Exactly solvable pieces for the mixed-spin (3/2, 1) Heisenberg model on a 4/9-depleted body-centred cubic lattice, J = (1, 1/2, −1/4, 2/3)

Spins 3/2 (A and B sites) and 1 (C sites) sit on an infinite body-centred cubic lattice with 4/9 of its sites removed. Its 3D cell has five sites (A1, A2, B1, B2, C), and B1(−1,0,0) is B1 shifted by (−1,0,0) cells. Each cell's ten bonds form four symmetry classes:
class 1, J₁ = 1: A1–B1, A1–B1(−1,0,0), A2–B2, A2–B2(1,0,0) (making chains)
class 2, J₂ = 1/2: A1–A2(0,−1,0), A1–A2(−1,−1,0) (making chains)
class 3, J₃ = −1/4: A1–C(0,−1,1), A2–C (making three-site paths)
class 4, J₄ = 2/3: A1–B2, A2–B1 (making dimers)
H = Σ J Sᵢ·Sⱼ counts each bond once, with ħ = 1. Bound the ground-state energy per site, e.

Decimal bounds are rounded outwards (lower ones down, upper ones up). Gaps and percentages come from the printed numbers.

Let cₖ be the mean of ⟨S·S⟩ over class k. The classes have 4/5, 2/5, 2/5 and 2/5 bonds per site, so e = (4/5)c₁ + (1/5)c₂ − (1/10)c₃ + (4/15)c₄. An operator inequality on a small piece, averaged over its symmetry copies, constrains c₁, c₂, c₃ and c₄ in any state. Minimizing e under such constraints gives a lower bound. A piece's sites are numbered as listed, and a sum of spins shares its letter with its quantum number.

Single bonds allow −15/4 ≤ c₁, c₂, c₄ ≤ 9/4 for spins 3/2 and 3/2 and −5/2 ≤ c₃ ≤ 3/2 for spins 1 and 3/2, so e ≥ −49/10, with the optimum c = (−15/4, −15/4, 3/2, −15/4).

Stars.
(a) On the three-arm star {A1, B1, B2, B1(−1,0,0)}, K = S₂+S₃+S₄ and T = S₁+K give S₁·K = (1/2)T(T+1) − (1/2)K(K+1) − 15/8, with minimum −33/4 at (K, T) = (9/2, 3) (next −27/4 at (7/2, 2), then −21/4 at (5/2, 1)). Its bonds 1–2, 1–4 (class 1) and 1–3 (class 4) give 2c₁ + c₄ ≥ −33/4, which the last optimum's −45/4 violates.
(b) The three-arm star {A1, B1, A2(0,−1,0), B1(−1,0,0)} has the levels of (a). Its bonds 1–2, 1–4 (class 1) and 1–3 (class 2) give 2c₁ + c₂ ≥ −33/4, which the last optimum's −45/4 violates.
(c) On the four-arm star {A1, B1, A2(0,−1,0), B1(−1,0,0), A2(−1,−1,0)}, K = S₂+S₃+S₄+S₅ and T = S₁+K give S₁·K = (1/2)T(T+1) − (1/2)K(K+1) − 15/8, with minimum −21/2 at (K, T) = (6, 9/2) (next −9 at (5, 7/2), then −15/2 at (4, 5/2)). Its bonds 1–2, 1–4 (class 1) and 1–3, 1–5 (class 2) give 2c₁ + 2c₂ ≥ −21/2, which the last optimum's −15 violates.
By c₃ ≤ 3/2, (a), (b) and (c), e = (1/10)(−c₃) + (4/15)(2c₁ + c₄) + (1/15)(2c₁ + c₂) + (1/15)(2c₁ + 2c₂) ≥ −3/20 − 11/5 − 11/20 − 7/10 = −18/5, now at c = (−3, −9/4, 3/2, −9/4).

Complete multipartite pieces.
(d) On the square {A1, A2, B1, B2} (opposite corners first), K = S₁+S₂, L = S₃+S₄ and T = K+L give K·L = (1/2)T(T+1) − (1/2)L(L+1) − (1/2)K(K+1), with minimum −12 at (K, L, T) = (3, 3, 0) (next −11 at (3, 3, 1)). Its bonds 1–3, 2–4 (class 1) and 1–4, 2–3 (class 4) give 2c₁ + 2c₄ ≥ −12, which the last optimum's −21/2 satisfies.
They gain nothing, as c = (−3, −9/4, 3/2, −9/4) still satisfies both inequalities kept for these pieces. The other is 2c₁ + 2c₂ ≥ −12, from equal weights on the square {A1, A1(1,0,0), B1, A2(0,−1,0)} (opposite corners first).

Trial states give upper bounds.
Put B1 and B2 down and A1, A2 and C up, reversing with each step along the second or third axis. Then 4 of 4, 2 of 2, 0 of 2 and 2 of 2 bonds are antiparallel, so c = (−9/4, −9/4, 3/2, −9/4) and e ≤ −3.
On each antiparallel bond, with i up and j down, now apply exp(−2iθ SˣᵢSʸⱼ), and write s = sin θ, u = cos θ. These gates commute, and a partner of spin S shortens a site's mean spin by u^(2S). Summing 2S over a site's partners gives m = 15 (A1, A2), 9 (B1, B2) and 0 (C). With g = uᵐ⁻¹, a gated bond's ⟨S·S⟩ is multiplied by gᵢgⱼ + s(gᵢ + gⱼ), and any other's by u^(2S) for each partner that its ends don't share:
  c₁ = −(9/4)u²² − (9/4)su⁸ − (9/4)su¹⁴
  c₂ = −(9/4)u²⁸ − (9/2)su¹⁴
  c₃ = (3/2)u¹⁵
  c₄ = −(9/4)u²² − (9/4)su⁸ − (9/4)su¹⁴
At s = 0.08, c ≈ (−2.4441, −2.4008, 1.4295, −2.4441) and e ≤ −3.2301.

Each row keeps the pieces above it, except in the last column. Gaps run from the exact fractions above to the −3.2301 of the gated state, relative to its magnitude.
pieces added | inequalities kept for these pieces (the strongest for each left side) | e ≥ | gap | e ≥ from these and single bonds
single bonds | 8 | −4.9000 | 52% | −4.9000
stars | 29 | −3.6000 | 11% | −3.6000
complete multipartite pieces | 2 | −3.6000 | 11% | −4.2000
The last column also rests on:
  for complete multipartite pieces, e = (1/3)c₁ + (1/10)(−c₃) + (2/15)(2c₁ + 2c₄) + (1/10)(2c₁ + 2c₂) ≥ −5/4 − 3/20 − 8/5 − 6/5 = −21/5
Of the inequalities kept in all rows together, 26 aren't printed above, as no bound in the table needs them.

So −3.6000 ≤ e ≤ −3.2301. The gated state leaves slack 0.0705 in c₃ ≤ 3/2, 0.9177 in (a), 0.9610 in (b) and 0.8102 in (c). Multiplied by 1/10, 4/15, 1/15 and 1/15, that is 2%, 66%, 17% and 15% of the gap of 0.3699. With e ≤ −3.2301, single bonds and the lettered inequalities force c₁ ≤ −1.716; −3.534 ≤ c₂ ≤ 0.600; c₃ ≥ −2.199; c₄ ≤ 0.263.

Varying J₄ alone also uses:
  2c₁ ≥ −6, from equal weights on the two-arm star {A1, B1, B1(−1,0,0)}
  2c₁ + c₂ + c₄ ≥ −21/2, from equal weights on the four-arm star {A1, B1, B2, A2(0,−1,0), B1(−1,0,0)}
The bound is then a broken line:
J₄ | optimal c | e ≥
0 to 1 | (−3, −9/4, 3/2, −9/4) | −3 − (9/10)J₄
1 to 2 | (−9/4, −9/4, 3/2, −15/4) | −12/5 − (3/2)J₄